Sturmian bounds for LiH₃⁵⁺ as a piece of the square lattice

Nuclei 1–4, of charges 1, 1, 3, 1, are fixed in the xy plane at (0,0), (0,1), (1,1) and (2,1), in units of 0.8. An electron in ℝ³, at distances r₁, …, r₄ from them, has H = −½Δ − 1/r₁ − 1/r₂ − 3/r₃ − 1/r₄ in atomic units. We enclose its ground energy E.

Bounds are rounded outwards (lower ones down, upper ones up), and the ratios Mv/v up for E's lower bound and down for its upper one. Gaps and percentages of −E come from the printed bounds.

The point group is Cs, and no two sites are equivalent. The table gives the distances Rᵢⱼ, the potential of the other charges Zⱼ, and ⟨H⟩ (rounded up) in each nucleus's own 1s orbital. Distances, overlaps and matrices are shown rounded, but used unrounded.
site | to 1 | to 2 | to 3 | to 4 | Σ Zⱼ/Rᵢⱼ | 1s energy
1 | 0 | 0.8 | 1.13 | 1.79 | 4.46 | −3.87
2 | 0.8 | 0 | 0.8 | 1.6 | 5.63 | −4.24
3 | 1.13 | 0.8 | 0 | 0.8 | 3.38 | −7.80
4 | 1.79 | 1.6 | 0.8 | 0 | 4.93 | −3.96
Site 3 gives E ≤ −7.80, and merging all 6 units of charge gives E ≥ −18.

In the inner product of −½Δ + k²/2, k/rᵢ = Σₙ Pᵢₙ/n, where Pᵢₙ projects on the n² Sturmians of shell n about site i (hydrogen orbitals, all with exponent k). So H ≥ −k²/2 exactly when K = Σ ZᵢPᵢₙ/n is at most k (Birman–Schwinger). Past shell N, replacing 1/n by 1/(N+1) raises K and gives a lower bound on E, while replacing it by 0 gives an upper bound. As Σₙ Pᵢₙ = 1, either leaves a finite matrix.

For N = 1, K ≤ 3 + ½Σ ZᵢPᵢ₁, and that sum's nonzero eigenvalues are those of Mᵢⱼ = S(Rᵢⱼ)Zⱼ, with the overlap S(R) = (1+kR)e^(−kR). For a positive v, the top one lies between the least and greatest (Mv)ᵢ/vᵢ (Collatz–Wielandt). At k = 4.6, S(0.8) = 0.118, S(1.13) = 0.034, S(1.6) = 0.0053 and S(1.79) = 0.0025. Here are M and a v:
M | 1 | 2 | 3 | 4 | v | Mv/v
1 | 1 | 0.118 | 0.102 | 0.002 | 1 | 1.325
2 | 0.118 | 1 | 0.354 | 0.005 | 1 | 1.832
3 | 0.034 | 0.118 | 3 | 0.118 | 2 | 3.136
4 | 0.002 | 0.005 | 0.354 | 1 | 1 | 1.717
So K ≤ 3 + 3.136/2 ≤ 4.6, and E ≥ −10.58.
For the upper bound, K ≥ Σ ZᵢPᵢ₁. At k = 3.2, S(0.8) = 0.275, S(1.13) = 0.124, S(1.6) = 0.037 and S(1.79) = 0.022. Here are M and a v:
M | 1 | 2 | 3 | 4 | v | Mv/v
1 | 1 | 0.275 | 0.371 | 0.022 | 1 | 3.820
2 | 0.275 | 1 | 0.826 | 0.037 | 2 | 3.651
3 | 0.124 | 0.275 | 3 | 0.275 | 6 | 3.204
4 | 0.022 | 0.037 | 0.826 | 1 | 2 | 3.524
So K reaches 3.204 ≥ 3.2, and E ≤ −5.12.

More shells, with k tuned, give these bounds in interval arithmetic. Only functions invariant under Cs are needed, as the ground state is positive.
N | functions | tail 6/(N+1) | lower | upper | gap/(−E) | time
1 | 4 | 3 | −10.3 | −5.2 | 65% | 30 ms
2 | 16 | 2 | −8.55 | −6.44 | 27% | 20 ms
3 | 40 | 3/2 | −8.14 | −7.32 | 10% | 30 ms
4 | 80 | 6/5 | −8.01 | −7.63 | 4.8% | 30 ms
6 | 224 | 6/7 | −7.93 | −7.79 | 1.8% | 90 ms
8 | 480 | 2/3 | −7.900 | −7.833 | 0.85% | 0.3 s
12 | 1456 | 6/13 | −7.884 | −7.859 | 0.32% | 3.1 s
13 | 1820 | 3/7 | −7.883 | −7.862 | 0.27% | 4.8 s
From N = 8 to 13 the gap falls like N^−2.4. The upper bound passes site 3's −7.80 by N = 8. An uncertified Ritz calculation in 217 Gaussians gives −7.874.

A cut only misprices the weight beyond it. Here, uncertified, are the N = 13 trial state's weights ⟨Pᵢₙ⟩ in percent, the Gaussians' ⟨1/rᵢ⟩ = −∂E/∂Zᵢ, and the same derivative of the N = 2 lower bound.
site | n=1 | 2 | 3 | 4 | 5 | n>5 | ⟨1/rᵢ⟩ | at N=2
1 | 2.1 | 13.2 | 31.0 | 24.7 | 9.3 | 19.7 | 0.926 | 1.30
2 | 9.9 | 31.7 | 32.2 | 10.7 | 5.3 | 10.2 | 1.30 | 1.51
3 | 92.0 | 7.1 | 0.7 | <0.1 | 0.1 | 0.1 | 3.04 | 3.62
4 | 7.0 | 28.3 | 35.5 | 13.4 | 5.5 | 10.3 | 1.22 | 1.48
So ⟨−½Δ⟩ ≈ −7.874 + 0.926 + 1.30 + 3×3.04 + 1.22 ≈ 4.7. Cutting only some sites from 8 shells to 2 drops the lower bound from −7.900 to −8.162 for {1} (3.3% of −E), −8.045 for {4} (1.8%), −8.036 for {2} (1.7%) and −7.903 for {3} (0.038%).

Multiplying every length by t, at N = 8, with the nuclear repulsion U ≥ 12.58/t:
t | E | gap/(−E) | E + U at least
0.25 | [−13.485, −13.473] | 0.089% | 36.8
0.5 | [−10.533, −10.511] | 0.21% | 14.6
0.75 | [−8.896, −8.855] | 0.46% | 7.87
1 | [−7.900, −7.833] | 0.86% | 4.68
1.25 | [−7.256, −7.156] | 1.4% | 2.80
1.5 | [−6.82, −6.67] | 2.2% | 1.56
2 | [−6.29, −6.05] | 4.0% | 0
E rises with t (Lieb–Simon), so each row's lower bound holds out to the next, starting from −18 at t = 0. That keeps E + U above Li²⁺'s −4.5 for all t ≤ 2.